Be₂⁷⁺ at a bond length of 0.5: bounding the mean of (2z² − x² − y²)/2 from both sides by a moment bootstrap

An electron moves around two fixed nuclei on the z axis: A, of charge 4, at z = −0.25, and B, of charge 4, at z = 0.25. Its distances are a from A and b from B. E is the ground-state energy. In atomic units, without the constant Coulomb energy between A and B,
  H = −∇²/2 + V, with V = −4/a − 4/b.
Take it as known from a trial state that E ≤ −17.64214. The trial state's other means are not bounds, however. The task is to bound the mean of (2z² − x² − y²)/2 in the exact state, without a basis set.

Use the prolate spheroidal coordinates λ = 2(a + b) and μ = 2(a − b), and let p = λ² − μ², so that λ ≥ 1, −1 ≤ μ ≤ 1 and V = −32λ/p. The lowest state is unique and has no nodes, so it is a function of λ and μ that is even in μ. With Δ = ∇²,
  |∇λ|² = 16(λ² − 1)/p, |∇μ|² = 16(1 − μ²)/p, ∇λ·∇μ = 0, Δλ = 32λ/p, Δμ = −32μ/p.
The quantity to bound is the mean of O = 1/32 − λ²/32 − μ²/32 + 3λ²μ²/32. In the trial state, which comes from a large variational calculation, this mean is about 0.029 (computed).

Let ψ be the lowest state, ⟨X⟩ the mean of X with weight |ψ|², and g = ∇ ln ψ. For any function f, ⟨f(H − E)⟩ = 0, which after integrating by parts reads
  ⟨f|g|²/2 + f(V − E) − Δf/4⟩ = 0.
For any vector field Y, integrating by parts gives
  ⟨Y·g + div Y/2⟩ = 0,
where div(h∇v) = ∇h·∇v + hΔv. Here Y and ∇f must stay bounded near the charges, have no jumps, and grow at most like a power, so that no boundary term is left. The bootstrap keeps a few of these identities, forgets that they come from a wave function, and allows any probability distribution of the configuration and of g that satisfies them. The bound is the most extreme mean of any allowed distribution. An identity that this distribution already satisfies can't improve it alone. One that it violates may not either, if other distributions tie with it. To prove a bound, add the identities with multipliers, so that f and Y become sums. Completing the square in g gives
  ⟨f(V − E) − Δf/4 + div Y/2 − |Y|²/(2f)⟩ ≤ 0, provided that f ≥ 0.
As f ≥ 0, this stays true with E raised to −17.64214. Call the function in these brackets U. Then if O + U ≥ C everywhere, ⟨O⟩ ≥ C, and if O − U ≤ C everywhere, ⟨O⟩ ≤ C. “Proved” means that this was verified rigorously for all configurations by Bernstein subdivision. Proved bounds are rounded outwards. Limits are for ε → 0⁺, and a vanishing probability can still add to a mean that is large there. The distributions are rounded, so they meet even the kept identities only to within about 3% of their terms.

Each round scans a list of 26 simple identities for single additions, taking each f with its matching Y. It also looks for groups, by adding all the identities up to some degree and, if they gain, dropping the least useful in turn. It sets aside additions that gain too little, are numerically doubtful, or would bring more than 6 new identities or 14 in all. Of the rest it keeps the one with the largest estimate of ln(old gap/new gap)/(n + 1), even if another has a better bound. Here n is the number of identities added, and the gap is to the trial state's mean of O. Any other additions shown are picked afterwards, and only if their bounds are worse and don't nearly tie. The tests on the distributions also come afterwards, and play no part in the choice.

First the lower bound. Start with (1) and (2):
  (1) f = 1: ⟨|g|²⟩/2 − 32⟨λ/p⟩ − E = 0.
  (2) Y = ∇λ: ⟨∇λ·g⟩ + 16⟨λ/p⟩ = 0.
No bound is found with these alone, so the search first adds (3) and (4):
  (3) f = λ³: ⟨λ³|g|²⟩/2 + 24⟨λ/p⟩ − 48⟨λ³/p⟩ − 32⟨λ⁴/p⟩ − E⟨λ³⟩ = 0.
  (4) Y = λ³∇λ: ⟨λ³∇λ·g⟩ + 40⟨λ⁴/p⟩ − 24⟨λ²/p⟩ = 0.
With f = 0.0016λ³ − 0.001 and Y = (0.002 + 0.002λ³)∇λ, ⟨O⟩ ≥ −0.089 is proved.
The allowed distribution with the smallest ⟨O⟩ is about this one (computed), which no wave function has:
  probability 0.89 at λ = 2.08, μ = 0 (in the midplane), with g = −1.49∇λ
  probability 0.11 at λ = 1.05, μ = 1 (on the axis, 0.013 from B), with g = −5.06∇λ

Round 1. Some of the candidate identities, tested on this distribution with E = −17.64214:
  (5) Y = λ∇λ: ⟨λ∇λ·g⟩ + 24⟨λ²/p⟩ − 8⟨1/p⟩ = 0.
    Here the left side is −43.3 + 49.8 − 10.2 ≈ −3.7.
  (6) f = λ: ⟨λ|g|²⟩/2 − 8⟨λ/p⟩ − 32⟨λ²/p⟩ − E⟨λ⟩ = 0.
    Here the left side is 48.9 − 12.4 − 66.3 + 34.7 ≈ 4.9.
  (7) Y = λμ²∇λ: ⟨λμ²∇λ·g⟩ + 24⟨λ²μ²/p⟩ − 8⟨μ²/p⟩ = 0.
    Here the left side is −9.4 + 28.4 − 8.6 ≈ 10.4.
Adding identities to those kept so far would give (computed):
  (5): ⟨O⟩ ≥ −0.074
  (5) and (6): ⟨O⟩ ≥ −0.073
  (7): ⟨O⟩ ≥ −0.030
Keep (7). With f = 0.0046 + 0.00135λ³ and Y = (0.0036 + 0.002λ³ + 0.0085λμ²)∇λ, ⟨O⟩ ≥ −0.033 is proved.
The allowed distribution with the smallest ⟨O⟩ is about this one (computed), which no wave function has:
  probability 0.59 at λ = 1.36, μ = 0 (in the midplane), with g = −1.08∇λ
  probability 0.25 at λ = 2.43, μ = 0 (in the midplane), with g = −1.35∇λ
  probability 0.16 at λ = 1.53, μ = 1 (on the axis, 0.13 from B), with g = −2.52∇λ
  probability 0.52ε at λ = 1 + ε, μ = 1 (at B), with g = −2.37∇λ
  probability 0.3ε³ at λ = 1/ε + 1, μ = 0 (far away, in the midplane), with g = −1.48∇λ

Round 2. Some of the candidate identities, tested on this distribution with E = −17.64214:
  (8) Y = λ²∇λ: ⟨λ²∇λ·g⟩ + 32⟨λ³/p⟩ − 16⟨λ/p⟩ = 0.
    Here the left side is −50.2 + 67.1 − 15.7 ≈ 1.2.
  (6) as above.
    Here the left side is 23.2 − 7.8 − 44.1 + 29.2 ≈ 0.5.
  (5) as above.
    Here the left side is −27.1 + 33.1 − 5.9 ≈ 0.1.
  (9) Y = μ∇μ: ⟨μ∇μ·g⟩ + 8⟨1/p⟩ − 24⟨μ²/p⟩ = 0.
    Here the left side is 0 + 5.93 − 9.10 ≈ −3.17.
  (10) Y = λ²μ∇μ: ⟨λ²μ∇μ·g⟩ + 8⟨λ²/p⟩ − 24⟨λ²μ²/p⟩ = 0.
    Here the left side is 0 + 11.0 − 12.9 ≈ −1.9.
Adding identities to those kept so far would give (computed):
  (8): no gain (meaning under about 1% of what is left to gain)
  (5) and (6): no gain
  (5): no gain
  (9): ⟨O⟩ ≥ 0.003
  (10): no gain
Keep (9). With f = 0.0838 + 0.00052λ³ and Y = (0.105 + 0.0006λ³ + 0.016λμ²)∇λ − 0.05μ∇μ, ⟨O⟩ ≥ 0.002 is proved.
The allowed distribution with the smallest ⟨O⟩ is about this one (computed), which no wave function has:
  probability 0.502 at λ = 1.64, μ = 0 (in the midplane), with g = −1.25∇λ
  probability 0.33 at λ = 1.18, μ = 0.72 (0.12 from B), with g = −1.37∇λ + 0.425∇μ
  probability 0.13 at λ = 2, μ = 1 (on the axis, 0.25 from B), with g = −1.61∇λ + 0.568∇μ
  probability 0.038 at λ = 4, μ = 0 (in the midplane), with g = −1.22∇λ

Round 3. Some of the candidate identities, tested on this distribution with E = −17.64214:
  (8) as above.
    Here the left side is −46.0 + 62.2 − 13.6 ≈ 2.6.
  (11) Y = λμ⁴∇λ: ⟨λμ⁴∇λ·g⟩ + 24⟨λ²μ⁴/p⟩ − 8⟨μ⁴/p⟩ = 0.
    Here the left side is −7.73 + 7.55 − 1.16 ≈ −1.34.
  (6) as above.
    Here the left side is 16.5 − 6.8 − 39.7 + 28.7 ≈ −1.3.
  (5) as above.
    Here the left side is −23.7 + 29.7 − 4.9 ≈ 1.1.
Adding identities to those kept so far would give (computed):
  (8): ⟨O⟩ ≥ 0.0042
  (11): ⟨O⟩ ≥ 0.0120
  (5) and (6): ⟨O⟩ ≥ 0.0044
Keep (11). With f = 0.10018 + 0.00039λ³ and Y = (0.125 + 0.0004λ³ + 0.0255λμ² − 0.009λμ⁴)∇λ − 0.06μ∇μ, ⟨O⟩ ≥ 0.0113 is proved.
The allowed distribution with the smallest ⟨O⟩ is about this one (computed), which no wave function has:
  probability 0.56 at λ = 1.47, μ = 0 (in the midplane), with g = −1.25∇λ
  probability 0.23 at λ = 1.2, μ = 0.82 (0.095 from B), with g = −1.4∇λ + 0.488∇μ
  probability 0.19 at λ = 2.21, μ = 0.82 (0.35 from B), with g = −1.52∇λ + 0.471∇μ
  probability 0.02 at λ = 4.6, μ = 0 (in the midplane), with g = −1.19∇λ

Round 4. Some of the candidate identities, tested on this distribution with E = −17.64214:
  (5) as above.
    Here the left side is −23.5 + 29.6 − 4.8 ≈ 1.3.
  (12) Y = λ²μ²∇λ: ⟨λ²μ²∇λ·g⟩ + 32⟨λ³μ²/p⟩ − 16⟨λμ²/p⟩ = 0.
    Here the left side is −16.9 + 21.6 − 4.9 ≈ −0.2.
  (6) as above.
    Here the left side is 16.4 − 6.8 − 39.4 + 28.4 ≈ −1.4.
  (13) f = λ²μ²: ⟨λ²μ²|g|²⟩/2 − 8⟨λ²/p⟩ + 8⟨μ²/p⟩ − 32⟨λ³μ²/p⟩ − E⟨λ²μ²⟩ = 0.
    Here the left side is 12.9 − 9.9 + 1.9 − 21.6 + 14.9 ≈ −1.8.
  (8) as above.
    Here the left side is −45.7 + 61.4 − 13.5 ≈ 2.2.
  (14) f = μ²: ⟨μ²|g|²⟩/2 − 8⟨1/p⟩ + 24⟨μ²/p⟩ − 32⟨λμ²/p⟩ − E⟨μ²⟩ = 0.
    Here the left side is 3.71 − 4.84 + 5.56 − 9.88 + 4.98 ≈ −0.47.
  (15) Y = μ²∇λ: ⟨μ²∇λ·g⟩ + 16⟨λμ²/p⟩ = 0.
    Here the left side is −4.85 + 4.94 ≈ 0.09.
Adding identities to those kept so far would give (computed):
  (5): ⟨O⟩ ≥ 0.0137
  (5) and (6): ⟨O⟩ ≥ 0.0147
  (12) and (13): ⟨O⟩ ≥ 0.0184
  (8): ⟨O⟩ ≥ 0.0135
  (14) and (15): ⟨O⟩ ≥ 0.0128
Keep (12) and (13). Leaving one of them out would give, for example (computed):
  (12) alone: no gain
  (13) alone: ⟨O⟩ ≥ 0.0125
With f = 0.0377 + 0.000872λ³ − 0.0048λ²μ² and Y = (0.0454 + 0.0012λ³ + 0.012λμ² − 0.006λ²μ² − 0.0052λμ⁴)∇λ − 0.022μ∇μ, ⟨O⟩ ≥ 0.0179 is proved.

Now the upper bound. Start with (1) and (2).
No bound is found with these alone, so the search first adds (12) and (13).
With f = 0.00175 + 0.0062λ²μ² and Y = (0.01 + 0.006λ²μ²)∇λ, ⟨O⟩ ≤ 0.219 is proved.
The allowed distribution with the largest ⟨O⟩ is about this one (computed), which no wave function has:
  probability 0.794 at λ = 1.21, μ = 1 (on the axis, 0.053 from B), with g = −1.73∇λ
  probability 0.18 at λ = 2, μ = 0 (in the midplane), with g = −5.71∇λ
  probability 0.026 at λ = 10, μ = 1 (on the axis, 2.3 from B), with g = −0.981∇λ

Round 1. Some of the candidate identities, tested on this distribution with E = −17.64214:
  (6) as above.
    Here the left side is 95.4 − 17.3 − 86.8 + 27.9 ≈ 19.2.
  (5) as above.
    Here the left side is −55.3 + 65.1 − 14.0 ≈ −4.2.
  (16) Y = λμ∇μ: ⟨λμ∇μ·g⟩ + 8⟨λ/p⟩ − 24⟨λμ²/p⟩ = 0.
    Here the left side is 0 + 17.3 − 49.7 ≈ −32.4.
  (9) as above.
    Here the left side is 0 + 14.0 − 41.1 ≈ −27.1.
Adding identities to those kept so far would give (computed):
  (5) and (6): ⟨O⟩ ≤ 0.205
  (16): ⟨O⟩ ≤ 0.059
  (9): ⟨O⟩ ≤ 0.068
Keep (16). With f = 0.009 + 0.00681λ²μ² and Y = (0.015 + 0.007λ²μ²)∇λ − 0.01λμ∇μ, ⟨O⟩ ≤ 0.061 is proved.
The allowed distribution with the largest ⟨O⟩ is about this one (computed), which no wave function has:
  probability 0.82 at λ = 1.38, μ = 0.51 (0.22 from B), with g = −1.49∇λ + 0.569∇μ
  probability 0.18 at λ = 1.5, μ = 1 (on the axis, 0.13 from B), with g = −1.26∇λ + 0.617∇μ
  probability 0.4ε² at λ = 1/ε + 1, μ = 1 (far away, on the axis, on the side of B), with g = −1.03∇λ

Round 2. Some of the candidate identities, tested on this distribution with E = −17.64214:
  (9) as above.
    Here the left side is 1.71 + 5.14 − 6.57 ≈ 0.28.
  (6) as above.
    Here the left side is 15.8 − 7.2 − 40.8 + 24.7 ≈ −7.5.
  (5) as above.
    Here the left side is −20.3 + 30.6 − 5.1 ≈ 5.2.
Adding identities to those kept so far would give (computed):
  (9): ⟨O⟩ ≤ 0.0587
  (5), (6) and (9): ⟨O⟩ ≤ 0.0418
Keep (5), (6) and (9). Leaving one of them out would give, for example (computed):
  (6) and (9) alone: ⟨O⟩ ≤ 0.0587
  (5) and (6) alone: ⟨O⟩ ≤ 0.0479
With f = 0.03 + 0.00857λ²μ² and Y = (0.037 + 0.006λ + 0.009λ²μ²)∇λ + (−0.02μ − 0.006λμ)∇μ, ⟨O⟩ ≤ 0.0423 is proved.
The allowed distribution with the largest ⟨O⟩ is about this one (computed), which no wave function has:
  probability 0.46 at λ = 1.16, μ = 0.7 (0.12 from B), with g = −1.4∇λ + 0.529∇μ
  probability 0.39 at λ = 1.85, μ = 0 (in the midplane), with g = −1.6∇λ
  probability 0.15 at λ = 2.4, μ = 1 (on the axis, 0.35 from B), with g = −1.3∇λ + 0.433∇μ

Round 3. Some of the candidate identities, tested on this distribution with E = −17.64214:
  (17) f = λ²: ⟨λ²|g|²⟩/2 + 8⟨1/p⟩ − 24⟨λ²/p⟩ − 32⟨λ³/p⟩ − E⟨λ²⟩ = 0.
    Here the left side is 35.8 + 5.5 − 31.1 − 63.9 + 49.7 ≈ −4.0.
  (8) as above.
    Here the left side is −47.8 + 63.9 − 14.6 ≈ 1.5.
  (18) f = μ⁴: ⟨μ⁴|g|²⟩/2 − 48⟨μ²/p⟩ + 80⟨μ⁴/p⟩ − 32⟨λμ⁴/p⟩ − E⟨μ⁴⟩ = 0.
    Here the left side is 2.9 − 14.2 + 12.8 − 7.2 + 4.6 ≈ −1.1.
  (14) as above.
    Here the left side is 3.8 − 5.5 + 7.1 − 12.2 + 6.6 ≈ −0.2.
  (15) as above.
    Here the left side is −5.16 + 6.10 ≈ 0.94.
  (19) Y = μ⁴∇λ: ⟨μ⁴∇λ·g⟩ + 16⟨λμ⁴/p⟩ = 0.
    Here the left side is −4.12 + 3.61 ≈ −0.51.
Adding identities to those kept so far would give (computed):
  (8) and (17): ⟨O⟩ ≤ 0.0403
  (14) and (15): ⟨O⟩ ≤ 0.0376
  (18) and (19): ⟨O⟩ ≤ 0.0361
  (15): ⟨O⟩ ≤ 0.0385
Keep (18) and (19). Leaving one of them out would give, for example (computed):
  (18) alone: ⟨O⟩ ≤ 0.0405
  (19) alone: ⟨O⟩ ≤ 0.0401
With f = 0.05942 + 0.0004λ + 0.00744λ²μ² − 0.004μ⁴ and Y = (0.0742 + 0.009λ + 0.007λ²μ² − 0.01μ⁴)∇λ + (−0.055μ − 0.0003λμ)∇μ, ⟨O⟩ ≤ 0.0364 is proved.
The allowed distribution with the largest ⟨O⟩ is about this one (computed), which no wave function has:
  probability 0.386 at λ = 1.34, μ = 0.44 (0.23 from B), with g = −1.42∇λ + 0.39∇μ
  probability 0.28 at λ = 1.29, μ = 0.85 (0.11 from B), with g = −1.33∇λ + 0.705∇μ
  probability 0.15 at λ = 2.6, μ = 0 (in the midplane), with g = −1.61∇λ
  probability 0.11 at λ = 1.2, μ = 0 (in the midplane), with g = −1.42∇λ
  probability 0.074 at λ = 3.1, μ = 1 (on the axis, 0.53 from B), with g = −1.24∇λ + 0.436∇μ

Round 4. Some of the candidate identities, tested on this distribution with E = −17.64214:
  (7) as above.
    Here the left side is −9.6 + 12.6 − 2.2 ≈ 0.8.
  (17) as above.
    Here the left side is 38.6 + 5.2 − 30.5 − 63.9 + 53.7 ≈ 3.1.
  (8) as above.
    Here the left side is −52.3 + 63.9 − 14.1 ≈ −2.5.
  (3) as above.
    Here the left side is 89 + 21 − 96 − 114 + 116 ≈ 16.
  (4) as above.
    Here the left side is −122 + 143 − 30 ≈ −9.
  (14) as above.
    Here the left side is 3.8 − 5.2 + 6.5 − 11.7 + 6.2 ≈ −0.4.
  (15) as above.
    Here the left side is −5.35 + 5.86 ≈ 0.51.
Adding identities to those kept so far would give (computed):
  (7): ⟨O⟩ ≤ 0.03436
  (8) and (17): ⟨O⟩ ≤ 0.03495
  (3) and (4): ⟨O⟩ ≤ 0.03534
  (14) and (15): ⟨O⟩ ≤ 0.03444
Keep (7). With f = 0.07966 + 0.00904λ²μ² − 0.004μ⁴ and Y = (0.09926 + 0.0096λ + 0.004λμ² + 0.0087λ²μ² − 0.013μ⁴)∇λ + (0.0037λμ − 0.073μ)∇μ, ⟨O⟩ ≤ 0.0347 is proved.

Together, 0.0179 ≤ ⟨O⟩ ≤ 0.0347.